Temple's bound for H₆⁵⁺ as a piece of the triangular lattice

Nuclei 1–6, each of charge 1, are fixed in the xy plane at (0,0), (0,2), (1,1), (3,1), (4,0) and (4,2), with x in units of 1.5 and y in units of 1.5√3. An electron in ℝ³, at distances r₁, …, r₆ from them, has H = −½Δ − 1/r₁ − … − 1/r₆ in atomic units. We enclose its ground energy E from a trial function's mean ⟨H⟩ and variance σ².

Bounds are rounded outwards (lower ones down, upper ones up), and gaps come from the printed numbers. Each basis's ⟨H⟩ and Eckart's numerator are rounded up, and ρ and Eckart's denominator down.

The point group D₂h makes the sites within {1,2,5,6} and {3,4} equivalent. The distances, which the sums use unrounded, are
site | to 1 | to 2 | to 3 | to 4 | to 5 | to 6 | others' charge/distance, summed | ⟨H⟩ in its 1s orbital
1 | 0 | 5.20 | 3 | 5.20 | 6 | 7.94 | 1.01 | −1.51
3 | 3 | 3 | 0 | 3 | 5.20 | 5.20 | 1.38 | −1.87

The ground state has no node, so the group leaves it unchanged, and all trial functions below are invariant too. If ρ is at most the next level of that symmetry, then ⟨(H−E)(H−ρ)⟩ ≥ 0, so E ≥ ⟨H⟩ − σ²/(ρ − ⟨H⟩) once ⟨H⟩ < ρ. Birman–Schwinger with N Sturmian shells on each of the 6 sites and a bounded tail certifies these floors under the first three such levels:
N | lowest | second | third | time
2 | −3.57 | −3.56 | −2.45 | 30 ms
4 | −2.20 | −2.04 | −1.45 | 20 ms
6 | −2.01 | −1.63 | −1.26 | 40 ms
8 | −1.98 | −1.53 | −1.22 | 90 ms
12 | −1.96 | −1.49 | −1.21 | 0.5 s
17 | −1.957 | −1.477 | −1.206 | 5.3 s
So take ρ = −1.48.

As a first trial function u, add up
e^(−0.5rᵢ²) + e^(−3rᵢ²) for i = 1,2,5,6;
2e^(−0.1rᵢ²) + 10e^(−0.5rᵢ²) + 7e^(−3rᵢ²) for i = 3,4.
With T = −½Δ and V = T − H, normalized u has ⟨T⟩ = 0.422, ⟨V⟩ = 2.354, ‖Tu‖² = 0.767, 2⟨Tu,Vu⟩ = 3.224 and ⟨V²⟩ = 6.431. So ⟨H⟩ is in [−1.933, −1.932] and σ² = ‖Hu‖² − ⟨H⟩² ≈ 0.767 − 3.224 + 6.431 − 3.734, from unrounded integrals, is at most 0.240, which gives E ≥ −1.933 − 0.240/0.452 ≥ −2.47.

Now give each site Gaussians with exponents 0.025×2.5ʲ, j = 0–31 for s, 1–10 for p, 1–6 for d and 2–4 for f, and keep their combinations of that symmetry; the interval integrals take 6.6 s. Temple uses the Ritz vector, and Lehmann's bound is Temple's maximized over the basis, which grows in j or in angular momentum, whichever gives the smaller σ². The split is the percentage of σ² within 0.12 of a site, from 0.12 to 1.2, and beyond 1.2 (uncertified).
basis | size | ⟨H⟩ | σ² ≤ | split | Temple | Lehmann | its gap/(−E)
s, j≤3 | 8 | −1.904 | 0.292 | 39/53/8 | −2.60 | −2.43 | 27%
s, j≤6 | 14 | −1.947 | 0.198 | 84/13/3 | −2.38 | −2.26 | 16%
s, j≤10 | 22 | −1.9486 | 0.0466 | 81/8/11 | −2.049 | −2.037 | 4.5%
s, j≤15 | 32 | −1.9486 | 0.0128 | 31/29/40 | −1.976 | −1.974 | 1.3%
sp, j≤15 | 62 | −1.9538 | 0.00613 | 63/11/26 | −1.967 | −1.966 | 0.62%
sp, j≤20 | 72 | −1.95388 | 0.00280 | 20/24/56 | −1.9598 | −1.9589 | 0.26%
spd, j≤20 | 102 | −1.95474 | 0.000562 | 71/10/19 | −1.9560 | −1.9559 | 0.059%
spd, j≤25 | 112 | −1.954746 | 0.000207 | 20/28/52 | −1.95519 | −1.95513 | 0.020%
spdf, j≤25 | 130 | −1.954773 | 5.96×10⁻⁵ | 68/11/21 | −1.95490 | −1.95489 | 0.0060%
spdf, j≤31 | 142 | −1.9547736 | 2.23×10⁻⁵ | 14/30/56 | −1.954821 | −1.954812 | 0.0020%
In the last row Temple's bound is 2.23×10⁻⁵/0.475 ≈ 4.7×10⁻⁵ under ⟨H⟩, and beats the Sturmian floor −1.957.

Raising the top exponent from 6.1 to 238 divides σ² by 4.2 and lifts Temple's bound by 0.33, while the unrounded ⟨H⟩ moves by 0.001. A missing cusp costs variance in proportion to (charge × ψ)² at the site. The best ψ has |ψ| = 0.060 at {1,2,5,6} and |ψ| = 0.40 at {3,4}, which, counting every site, predicts shares of 4% and 96%; within 0.12 of the sites, the row s, j≤6 has 5% and 95%.

Leaving out some of the 142 functions moves the two unrounded bounds as follows:
left out | ⟨H⟩ rises by | Lehmann falls by
j>10 | 5.8×10⁻⁶ | 0.069
exponents up to 0.0625 | 2.8×10⁻⁶ | 7.7×10⁻⁶
p | 0.00056 | 0.0027
d | 0.00053 | 0.0025
f | 2.7×10⁻⁵ | 0.00024
those on {1,2,5,6} | 0.0035 | 0.0019
those on {3,4} | 0.11 | 0.11

The second level's floor from N = 4, −2.04, is under E itself and can't serve as ρ. With ρ = −1.63 from N = 6, Temple's last gap would be 6.9×10⁻⁵ in place of 4.7×10⁻⁵. Ignoring symmetry, ρ couldn't exceed the first excited level, about −1.788 (uncertified), which would widen the gap at least 2.8-fold. Lehmann's method with two levels under ρ = −1.21 gives E ≥ −1.954798. Its floor for the second level of this symmetry, with the second Ritz value, puts that level in [−1.472001, −1.471933], which is [0.482772, 0.482865] above E. By Eckart's inequality, at most (⟨H⟩ − E)/(ρ − E) ≤ 2.5×10⁻⁵/0.474 ≤ 5.3×10⁻⁵ of the last Ritz vector's squared norm lies outside the true state. Altogether −1.954798 ≤ E ≤ −1.9547736.